Blume–Emery–Griffiths model on the breathing kagome lattice, with J₁, J₂, K₁, h and D

The infinite breathing kagome lattice has sites (0,0), (2,0), (0,2), repeated with periods (5,0) and (0,5), with metric R² = x² + xy + y². Each site has a spin S = 0 or ±1, and H = Σ J SᵢSⱼ + Σ K Sᵢ²Sⱼ² + Σ D Sᵢ² − Σ h Sᵢ, counting each pair once, with couplings labelled by symmetry class.

class | R² | example | pairs per site
1 | 4 | (0,0) to (2,0) | 1
2 | 9 | (−3,0) to (0,0) | 1

Bound the ground-state energy per site, E₀, for (J₁, J₂, K₁, h, D) = (3, −2, 1, 2, 1), (−3, 1, 2, 1, 1), (3, −1, 2, 1, −1) and (3, −1, 2, 3, 1).

With spatial averages M = ⟨S⟩, Q = ⟨S²⟩, C = ⟨SᵢSⱼ⟩ and X = ⟨Sᵢ²Sⱼ²⟩, the energy per site is E = J₁C₁ + J₂C₂ + K₁X₁ − hM + DQ. An inequality that holds in every state of a small cluster can be averaged over all the cluster's symmetry images. That makes it a linear constraint on these moments in any configuration, periodic or not. Below, a, b, c, … are the values on a cluster's sites, in order, and brackets give the classes of their pairs. Each step adds a constraint that the last optimum violates, and minimizes E again. The steps were picked from a wider search, with the final certificate known.

For (3, −2, 1, 2, 1), E = −2M + Q + 3C₁ − 2C₂ + X₁. Term by term, E ≥ −7 at the moments (M, Q, C₁, C₂, X₁) = (1, 0, −1, 1, 0).
On the site a (0,0), the integer N = a has ⟨N⟩ = M and ⟨N²⟩ = Q, so N(N−1) ≥ 0 gives L₁ = −M + Q ≥ 0. It was −1 at the last optimum; now linear programming gives E ≥ −6 at (1, 1, −1, 1, 0).
On (0,0), (2,0) [in class 1], (a+b)(a+b−1) ≥ 0 gives L₂ = −M + Q + C₁ ≥ 0. It was −1; now E ≥ −4 at (0, 1, −1, 1, 0).
On the sites of L₂, ab + a²b² ≥ 0 in all 3² states, so L₃ = C₁ + X₁ ≥ 0. It was −1; now E ≥ −3 at (1, 1, 0, 1, 0).
On the sites of L₂, −a² − b² + a²b² ≥ −1 in all 3² states, so L₄ = 1 − 2Q + X₁ ≥ 0. It was −1, but (0, 1, −1, 1, 1) still reaches −3.
On the equilateral triangle a (0,0), b (2,0), c (0,2) [all pairs in class 1], (a+b+c)(a+b+c−1) ≥ 0 gives L₅ = −M + Q + 2C₁ ≥ 0. It was −1; now E ≥ −5/2 at (1/2, 1/2, 0, 1, 0).
On (−3,0), (0,0) [in class 2], (b−a)(b−a−1) ≥ 0 gives L₆ = Q − C₂ ≥ 0. It was −1/2; now E ≥ −2 at (1, 1, 0, 1, 1).
On the sites of L₂, −a − b + a² + b² + ab − a²b² ≥ 0 in all 3² states, so L₇ = −2M + 2Q + C₁ − X₁ ≥ 0. It was −1; now E ≥ −5/3 at (1/3, 1, −1/3, 1, 1).
The certificate is E + 5/3 = (4/3)L₄ + (4/3)L₅ + (5/3)L₆ + (1/3)L₇ + (1/3)(1 − C₂), in which no term is negative. From above, a search of periodic cells suggests S = −1 where x − y ≡ 0 mod 3; otherwise S = +1 (9-site cell). Per cell SᵢSⱼ sums to −3 over 9 and 9 over 9 pairs, which matches the optimum, so E₀ = −5/3.
Relative to the ordering energy (a uniformly random configuration’s energy minus this one’s), 10/9 + 5/3 = 25/9, the gap went 192%, 156%, 84%, 48%, 48%, 30%, 12%, 0, and dropping one constraint reopens it to 48% (L₄), 48% (L₅), 30% (L₆) or 12% (L₇). As M = 1/3 − (2/3)L₄ + (1/3)L₅ − (1/3)L₆ − (2/3)L₇ + (1/3)(1 − C₂), any configuration within ε of E₀ has 1/3 − 2ε ≤ M ≤ 1/3 + ε.

For (−3, 1, 2, 1, 1), E = −M + Q − 3C₁ + C₂ + 2X₁. With L₁ to L₇, E ≥ −4 at (1/2, 1/2, 1, −1, 0).
On the sites of L₆, (a+b)(a+b−1) ≥ 0 gives L₈ = −M + Q + C₂ ≥ 0. It was −1; now E ≥ −3 at (1/2, 1/2, 1, 0, 0).
On the sites of L₂, −ab + a²b² ≥ 0 in all 3² states, so L₉ = −C₁ + X₁ ≥ 0. It was −1; now E ≥ −1 at (1, 1, 1, 0, 1).
On the sites of L₆, −a − b + ab ≥ −1 in all 3² states, so L₁₀ = 1 − 2M + C₂ ≥ 0. It was −1, but (1/2, 1/2, 1, 0, 1) still reaches −1.
On the sites of L₂, (a−b)(a−b−1) ≥ 0 gives L₁₁ = Q − C₁ ≥ 0. It was −1/2, but (0, 1, 1, −1, 1) still reaches −1.
On (0,−3), (−3,0), (0,0) [all pairs in class 2], (a+b+c)(a+b+c−1) ≥ 0 gives L₁₂ = −M + Q + 2C₂ ≥ 0. It was −1; now E ≥ −2/3 at (1/3, 1, 1, −1/3, 1).
The certificate is E + 2/3 = 2L₉ + (1/3)L₁₀ + (2/3)L₁₁ + (1/3)L₁₂ + (1/3)(1 − C₁). Take S = −1 where x − y ≡ 0, 2, 13 mod 15; otherwise S = +1 (9-site cell). Per cell SᵢSⱼ sums to 9 over 9 and −3 over 9 pairs, which matches the optimum, so E₀ = −2/3.
Relative to the ordering energy, 14/9 + 2/3 = 20/9, the gap went 150%, 105%, 15%, 15%, 15%, 0, and dropping one constraint reopens it to 38% (L₉), 15% (L₁₀), 15% (L₁₁) or 15% (L₁₂). For general couplings the multipliers are K₁ on L₉, (2h − J₂)/3 on L₁₀, (h + 3D − 2J₂)/3 on L₁₁, (2J₂ − h)/3 on L₁₂ and (2J₂ − 3J₁ − 3K₁ − h − 3D)/3 on (1 − C₁). Varying h alone, the proof holds for 1/2 ≤ h ≤ 2. Above 2 the structure is beaten by S = +1 everywhere, with moments (1, 1, 1, 1, 1).

For (3, −1, 2, 1, −1), E = −M − Q + 3C₁ − C₂ + 2X₁. With L₁ to L₁₂, E ≥ −2 at (−1, 1, −1, 1, 1).
On the sites of L₅, (a+b+c)(a+b+c+1) ≥ 0 gives L₁₃ = M + Q + 2C₁ ≥ 0. It was −2; now E ≥ −5/3 at (0, 2/3, −1/3, 2/3, 1/3).
The certificate is E + 5/3 = (1/3)L₃ + (5/3)L₄ + (7/6)L₅ + L₆ + (1/6)L₁₃. Take S = −1 where x − y ≡ 0 mod 3; S = +1 for 1; otherwise S = 0 (9-site cell). Per cell SᵢSⱼ sums to −3 over 9 and 6 over 9 pairs, which matches the optimum, so E₀ = −5/3.
Relative to the ordering energy, 2/9 + 5/3 = 17/9, the gap went 18%, 0, and dropping one constraint reopens it to 4.4% (L₃), 71% (L₄), 31% (L₅), 18% (L₆) or 18% (L₁₃). The simpler choice of S = −1 where x − y ≡ 3 mod 5; S = +1 for 2; otherwise S = 0 (3-site cell) has moments (0, 2/3, −1/3, −1/3, 1/3), so the certificate's nonzero term is L₆ = 1, and it lies 1 above the lower bound.

For (3, −1, 2, 3, 1), E = −3M + Q + 3C₁ − C₂ + 2X₁. With L₁ to L₁₃, E ≥ −3/2 at (1/2, 1/2, 0, 1/2, 0).
On the sites of L₅, (a+b+c−1)(a+b+c−2) ≥ 0 gives L₁₄ = 2 − 9M + 3Q + 6C₁ ≥ 0. It was −1; now E ≥ −7/6 at (7/18, 1/2, 0, 1/2, 0).
On the sites of L₅, −a² − b² − c² + a²b² + a²c² + b²c² ≥ −1 in all 3³ states, so L₁₅ = 1 − 3Q + 3X₁ ≥ 0. It was −1/2; now E ≥ −1 at (1/3, 1/3, 0, 1/3, 0).
The certificate is E + 1 = (1/2)L₁ + L₅ + L₆ + (1/6)L₁₄ + (2/3)L₁₅. Take S = +1 where x − y ≡ 0 mod 3; otherwise S = 0 (9-site cell). Per cell SᵢSⱼ sums to 0 over 9 and 3 over 9 pairs, which matches the optimum, so E₀ = −1.
Relative to the ordering energy, 14/9 + 1 = 23/9, the gap went 20%, 6.5%, 0, and dropping one constraint reopens it to 26% (L₆) or 6.5% (L₁₅). Dropping just L₁, L₅ or L₁₄ costs nothing. As M = 1/3 + (1/2)L₅ − (1/6)L₁₄, any configuration within ε of E₀ has 1/3 − ε ≤ M ≤ 1/3 + (1/2)ε.

The searches whose results were kept took 0.1 s.